Barta bounds for the 2pπ level of FB¹³⁺ at R = 0.25

An electron in ℝ³ has H = −½Δ − 9/r_A − 5/r_B in atomic units, with A and B fixed 0.25 apart. With ξ = (r_A+r_B)/0.25 and η = (r_B−r_A)/0.25, 2pπ is ρe^(iφ)f(ξ)g(η), in cylindrical ρ and φ, where f has no node and g has no node. We enclose its energy E without any integral.

Bounds are rounded outwards (lower ones down, upper ones up). Gaps come from the printed bounds.

The atomic ψ = ρe^(iφ)exp(−(9/2)r_A) has Hψ/ψ = −81/8 − 5/r_B, which has no floor. With both cusps, ρe^(iφ)exp(−(9/2)r_A − (5/2)r_B) has Hψ/ψ = −53/4 − (45/4)cos θ, where AB subtends θ at the electron, so −49/2 ≤ E ≤ −2.

For E = −32p², 2r_Ar_B(H−E) acts on fg as the sum of
X = −(ξ²−1)∂² − 4ξ∂ + p²(ξ²−1) − 3.5ξ and Y = −(1−η²)∂² + 4η∂ + p²(1−η²) − η.
X's lowest eigenvalue α and Y's lowest β grow with p and cancel at 2pπ, so α + β ≥ 0 at some p proves E ≥ −32p². By Barta's inequality they lie within the ranges of Xf/f and Yg/g for positive trial functions.

From below, take p = 0.83, t = (ξ−1)/(ξ+1) in [0,1), and f = (ξ+1)^(0.11) e^(−0.83ξ)h(t). Then Xf/f has the term (1.66×2.11 − 3.5)ξ ≥ 0.0026, and the rest is −0.4026 − 0.1221t − [t(1−t)²h″ + (2 − 5.1t − 0.22t²)h′]/h. Put h = exp(∫v dt) with v = 0.02. That makes the rest
−0.4426 − 0.0205t + 0.0052t² − 0.0004t³,
which runs from −0.4426 at t = 0 to −0.4583 at 1. Adding the ξ term's 0.0026, α ≥ −0.456.
Put g = exp(∫v dη) with v = 0.26 + 0.13η. Then Yg/g = 0.6889 − η − 0.6889η² − (1−η²)(0.1976 + 0.0676η + 0.0169η²) + 4η(0.26 + 0.13η)
= 0.4913 − 0.0276η + 0.0118η² + 0.0676η³ + 0.0169η⁴,
whose turning and end values are 0.4800 at η = −1, 0.5007 at −0.48, 0.4860 at 0.30 and 0.5600 at 1. So β ≥ 0.480, α + β ≥ 0.024, and E ≥ −32(0.83)² ≥ −22.05. Here and below, coefficients are shown rounded, but each step and value uses the exact ones.

From above, take p = 0.824, and f = (ξ+1)^(0.123) e^(−0.824ξ)h(t). Then Xf/f has the term (1.648×2.123 − 3.5)ξ ≤ −0.001296, and the rest is −0.4487 − 0.1381t − [t(1−t)²h″ + (2 − 5.05t − 0.246t²)h′]/h. Put h = exp(∫v dt) with v = 0.026. That makes the rest
−0.5007 − 0.0075t + 0.0077t² − 0.0007t³,
whose turning and end values are −0.5007 at t = 0, −0.5026 at 0.52 and −0.5011 at 1. Adding the ξ term's −0.001296, α ≤ −0.502.
Put g = exp(∫v dη) with v = 0.262 + 0.113η. Then Yg/g = 0.6790 − η − 0.6790η² − (1−η²)(0.1816 + 0.0592η + 0.0128η²) + 4η(0.262 + 0.113η)
= 0.4973 − 0.0112η − 0.0581η² + 0.0592η³ + 0.0128η⁴,
whose turning and end values are 0.4040 at η = −1, 0.4978 at −0.09, 0.4840 at 0.64 and 0.5000 at 1. So β ≤ 0.500, α + β ≤ −0.002, and E ≤ −32(0.824)² ≤ −21.727.

At p = 0.83, α's floor −0.456 becomes −0.53 without the coefficient 0.02. At p = 0.83, β's floor 0.480 becomes −0.48 without the coefficient 0.26 and −0.04 without the coefficient 0.13. Without (ξ+1)^(0.11), Xf/f would fall like −0.18ξ and give no bound.

Tuning p and the polynomials in the two exponents, of the listed degrees in t and η, gives these bounds on E. It starts from a fit to the finite-difference results below. The slack is how far the floors lie under α and β at the true p.
degrees | lower | upper | gap/(−E) | slack under α, β | time
0, 0 | −32.1 | −18.7 | 61% | 0.08, 1 | 3 ms
0, 1 | −24.6 | −20.9 | 17% | 0.08, 0.5 | 40 ms
1, 2 | −21.86 | −21.75 | 0.50% | 0.0002, 0.01 | 0.1 s
1, 3 | −21.810 | −21.796 | 0.064% | 0.0002, 0.0004 | 0.1 s
2, 4 | −21.8077 | −21.8066 | 0.0050% | <10⁻⁶, 0.0001 | 0.1 s
3, 6 | −21.807162 | −21.807150 | 5.5×10⁻⁵% | <10⁻⁶, 1×10⁻⁶ | 0.2 s

Finite differences, uncertified, give E ≈ −21.8072 and α = −β ≈ −0.4897. At degree 2, the best Yg/g touches its floor at −1.00 (weight 0.15) and 0.31 (weight 0.85), the weights being the Lagrange multipliers of the search for the highest floor. As a distribution these have ⟨η⟩ = 0.11 and ⟨η²⟩ = 0.23, against the true 0.11 and 0.21.